A two-dimensional donor in a disc with a magnetic field and a flux line: local-energy bounds

In effective atomic units, H = ½(−i∇ + A)² − 1/r acts in the 2D continuum region r < 4, with ψ = 0 at r = 4. The vector potential A_φ = 0.25r + 0.25/r describes a uniform field B = 0.5 and a line of 0.25 flux quanta at the centre. States go as e^(imφ). The wave function is regular at r = 0. Bound E, the lowest level with m = −2, from both sides. Levels are counted within that sector.

Bounds, including intermediate ones, are rounded outwards (lower ones down, upper ones up). Gaps and shortfalls come from the printed numbers.

Here ½(m/r + A_φ)² = (49/32)/r² − 0.4375 + 0.03125r², so the kinetic energy has angular momentum 7/4. The terms −0.4375 + 0.03125r² are at least −0.4375. Removing the wall at r = 4 lowers every level, to the Coulomb level n = 7/4 + 1/2 = 9/4, so E ≥ −1²/(2·2.25²) − 0.4375 ≥ −0.5363. A share 0.37 of the kinetic energy holds −1/r above its level n = 9/4, −(8/81)/0.37. The other 0.63 sees the empty cavity, whose lowest level exceeds 0.7249, so E ≥ 0.63·0.7249 − (8/81)/0.37 − 0.4375 ≥ −0.2478. The tangent 1/r ≤ (33/32)/r² + 8/33 turns the empty cavity's Bessel order 7/4 into 1. That function's first positive zero exceeds 3.831, so E ≥ 3.831²/32 − 8/33 − 0.4375 ≥ −0.2213.

Put r = 4x and write the radial function as r^(7/4) f(x). On 0 < x < 1,
  Hf = [−2x f″ − 9f′ − (16 + 28x − 32x³)f]/(64x).
The boundary condition is f(1) = 0. If f > 0 inside, E lies between the extremes of the local energy e = Hf/f (Barta). For e to stay finite, f needs f′(0) = −(16/9)f(0) (the cusp) and f″(1) = −(9/2)f′(1).

For f = a₀ + a₁x + a₂x² + a₃x³ that means 16a₀ + 9a₁ = 0, a₀ + a₁ + a₂ + a₃ = 0 and 9a₁ + 22a₂ + 39a₃ = 0, so f = 153 − 272x + 129x² − 10x³ = (1 − x)(153 − 119x + 10x²). Then e = (−1385 + 1586x + 2308x² − 1904x³ + 160x⁴)/(4896 − 3808x + 320x²), which is least at x = 0 and greatest at x = 1, so −0.283 ≤ E ≤ 765/1408.

Degree 5 allows:
  f = (1 − x)(45 − 35x − 39x² + 53x³ − 16x⁴) = 45 − 80x − 4x² + 92x³ − 69x⁴ + 16x⁵,
  f′ = −80 − 8x + 276x² − 276x³ + 80x⁴,
  f″ = −8 + 552x − 828x² + 320x³,
  64x·Hf = 108x − 1284x² + 4220x³ − 5392x⁴ + 1548x⁵ + 2496x⁶ − 2208x⁷ + 512x⁸,
  e = (27 − 294x + 761x² − 587x³ − 200x⁴ + 424x⁵ − 128x⁶)/(720 − 560x − 624x² + 848x³ − 256x⁴).
Expand both polynomials in x^j(1 − x)^(6 − j):
j | numerator | denominator | ratio
0 | 27 | 720 | 0.0375
1 | −132 | 3760 | −0.0351
2 | −304 | 7376 | −0.0412
3 | 57 | 7152 | 0.0080
4 | 70 | 3744 | 0.0187
5 | −1 | 1056 | −0.0009
6 | 3 | 128 | 0.0234
The denominators are positive, so f has no other zero and e is a weighted mean of the ratios. Rows 2 and 0, rounded outwards, prove −0.0413 ≤ E ≤ 0.0375. Subdivision sharpens that to −0.0185 ≤ E ≤ 0.0375, with e least near x = 0.34.

Degree 9 does better:
  f = (1 − x)(531 − 413x − 392x² + 264x³ + 382x⁴ − 255x⁵ − 166x⁶ + 187x⁷ − 46x⁸) = 531 − 944x + 21x² + 656x³ + 118x⁴ − 637x⁵ + 89x⁶ + 353x⁷ − 233x⁸ + 46x⁹,
  f′ = −944 + 42x + 1968x² + 472x³ − 3185x⁴ + 534x⁵ + 2471x⁶ − 1864x⁷ + 414x⁸,
  f″ = 42 + 3936x + 1416x² − 12740x³ + 2670x⁴ + 14826x⁵ − 13048x⁶ + 3312x⁷,
  64x·Hf = −226x + 512x² − 1172x³ + 3681x⁴ − 2586x⁵ − 14487x⁶ + 38508x⁷ − 36890x⁸ + 8636x⁹ + 10008x¹⁰ − 7456x¹¹ + 1472x¹²,
  e = (−226 + 286x − 886x² + 2795x³ + 209x⁴ − 14278x⁵ + 24230x⁶ − 12660x⁷ − 4024x⁸ + 5984x⁹ − 1472x¹⁰)/(33984 − 26432x − 25088x² + 16896x³ + 24448x⁴ − 16320x⁵ − 10624x⁶ + 11968x⁷ − 2944x⁸).
Expand both polynomials in x^j(1 − x)^(10 − j):
j | numerator | denominator | ratio
0 | −226 | 33984 | −0.00665
1 | −1974 | 313408 | −0.00630
2 | −8482 | 1266304 | −0.00670
3 | −21117 | 2942720 | −0.00718
4 | −28470 | 4356608 | −0.00653
5 | −24861 | 4313792 | −0.00576
6 | −19644 | 2915904 | −0.00674
7 | −9227 | 1339456 | −0.00689
8 | −2256 | 402816 | −0.00560
9 | −469 | 72128 | −0.00650
10 | −42 | 5888 | −0.00713
Rows 3 and 8 prove −0.00718 ≤ E ≤ −0.00560. Subdivision sharpens that to −0.00714 ≤ E ≤ −0.00637, with e least at x = 1.

The next level in the sector is Δ ≈ 1.21 higher. Polynomials fitted to flatten e about a numerical solution's energy, checked exactly, give:
degree | lower | upper | gap/Δ | seconds
5 | −0.025 | 0.019 | 0.036 | 0.008
7 | −0.00691 | −0.00610 | 6.7e-4 | 0.01
9 | −0.006531 | −0.006460 | 5.9e-5 | 0.01
11 | −0.0064972 | −0.0064944 | 2.3e-6 | 0.02
14 | −0.0064957588 | −0.0064957530 | 4.8e-9 | 0.02

At E ≈ −0.006496 the eigenfunction's series begins 1 − 1.78x + 0.0391x² + 1.24x³ + 0.184x⁴ − 1.11x⁵, and f/531 begins 1 − 1.78x + 0.0395x² + 1.24x³ + 0.222x⁴ − 1.20x⁵. The printed f of degree 9 has ⟨r⟩ ≈ 2.190, against 2.190 for the eigenfunction (both uncertified). Its bounds are 6.4e-4 Δ apart, while its mean energy is only 4.9e-9 Δ above E (from unrounded values). The comparison bounds fall short of the best upper bound by 0.44 Δ (free atom), 0.20 Δ (shared kinetic energy) and 0.18 Δ (inverse-square tangent).

Local-energy bounds on the lowest level at five values of m:
m | lower | upper
1 | 0.4729 | 0.4730
0 | −0.7898 | −0.7897
−1 | −0.3579 | −0.3578
−2 | −0.0065 | −0.0064
−3 | 0.2688 | 0.2689
So E lies above the lowest levels of m = 0 and −1, and below every level of m = 1 and −3.